An interlayer exciton above a metal gate

The carriers' planes are d = 1 apart, and the nearer is 15 from the gate, so v = 1/√(r² + 1) − 1/√(r² + 961). In excitonic units the relative motion in the continuum plane has H = −½∇² + V, with V = −v. Enclose E, the lowest level with angular momentum m = 1.

Bounds are rounded outwards (lower ones down, upper ones up), and coefficients so as to raise the parabola. Gaps and percentages come from the printed numbers.

On radial functions, with measure r dr, H = −½(d²/dr² + (1/r)d/dr) + 0.5/r² + V. Near 0, v ≈ 30/31, and far out v ≈ 480/r³. Since V ≥ −1/r, the Coulomb level with no nodes, n = 3/2, gives E ≥ −1²/(2·1.5²) = −2/9. V is concave in r², so it lies below the parabola −0.3017 + 0.005795r² that touches at r = 4.3. Its frequency is ω = √0.01159, so E ≤ −0.3017 + 2ω ≤ −0.0863.

The positive function ψ = r (r + 0.33)^(0.165) exp(−0.556r) has
  Hψ/ψ = V − 0.154568 + 0.084/r + 0.84174/(r + 0.33) + 0.0688875/(r + 0.33)².
Interval arithmetic shows that this exceeds −0.156 everywhere, so by Barta's theorem E does too.
Some values, each from the unrounded v:
r | r·v | V | parabola | Hψ/ψ
0.1 | 0.0963 | −0.963 | −0.302 | 2.05
0.4 | 0.358 | −0.896 | −0.301 | 0.442
1 | 0.675 | −0.675 | −0.296 | −0.0736
2 | 0.830 | −0.415 | −0.279 | −0.154
3 | 0.852 | −0.284 | −0.250 | −0.152
4 | 0.842 | −0.211 | −0.209 | −0.146
6 | 0.796 | −0.133 | −0.0931 | −0.139
10 | 0.688 | −0.0688 | 0.278 | −0.133
20 | 0.457 | −0.0228 | 2.02 | −0.132

Temple's E ≥ ⟨H⟩ − variance/(ρ − ⟨H⟩) needs a floor ρ under all but one level of m = 1. Counting nodes in a staircase below V gives ρ = −0.041. The trial φ = r (1 + 0.73r)exp(−0.73r) has Hφ = r (1.0658 − 0.1945085r)exp(−0.73r) + Vφ, so ⟨H⟩ ≈ 0.1332 − 0.2750 = −0.1418, the first term being kinetic, with variance 9.53e-5. Subtracting 9.53e-5/0.101 gives E ≥ −0.1428.

Lehmann's and Ritz's bounds from r (1 + αr)exp(−αr), with a geometric sequence of α chosen afresh in each row. The moments (uncertified) are Ritz's, and the variance is that of the mixture with the highest Temple bound. Gaps are relative to the binding at the best upper bound.
functions | first α | ratio | ⟨r⟩ | ⟨v⟩ | variance | lower | upper | gap/binding | seconds, given the α
1 | 0.73 | – | 3.70 | 0.275 | 9.5e-5 | −0.14272 | −0.14176 | 0.0068 | 0.08
2 | 0.54 | 1.5 | 3.85 | 0.269 | 1.7e-5 | −0.14227 | −0.14209 | 0.0013 | 0.007
3 | 0.63 | 1.5 | 3.84 | 0.269 | 1.1e-5 | −0.14222 | −0.14211 | 7.7e-4 | 0.008
5 | 0.5 | 1.5 | 3.84 | 0.269 | 5.6e-6 | −0.1421211 | −0.1421126 | 6.0e-5 | 0.01
8 | 0.6 | 1.3 | 3.84 | 0.269 | 6.7e-9 | −0.142118450 | −0.142118434 | 1.1e-7 | 0.02

So −0.142118450 ≤ E ≤ −0.142118434. Half of the variance comes from r < 3.2 with one function, and from r < 11 with 8. Relative to the binding energy, the earlier lower bounds fall short of the best upper one by 56% (Coulomb) and 9.8% (Barta).

Varying d:
d | parabola | lower | upper
0.35 | −0.0913 | −0.17621 | −0.17620
0.7 | −0.089 | −0.15698 | −0.15697
1 | −0.0863 | −0.14212 | −0.14211
1.4 | −0.0818 | −0.12552 | −0.12551
2.8 | −0.0657 | −0.08757 | −0.08756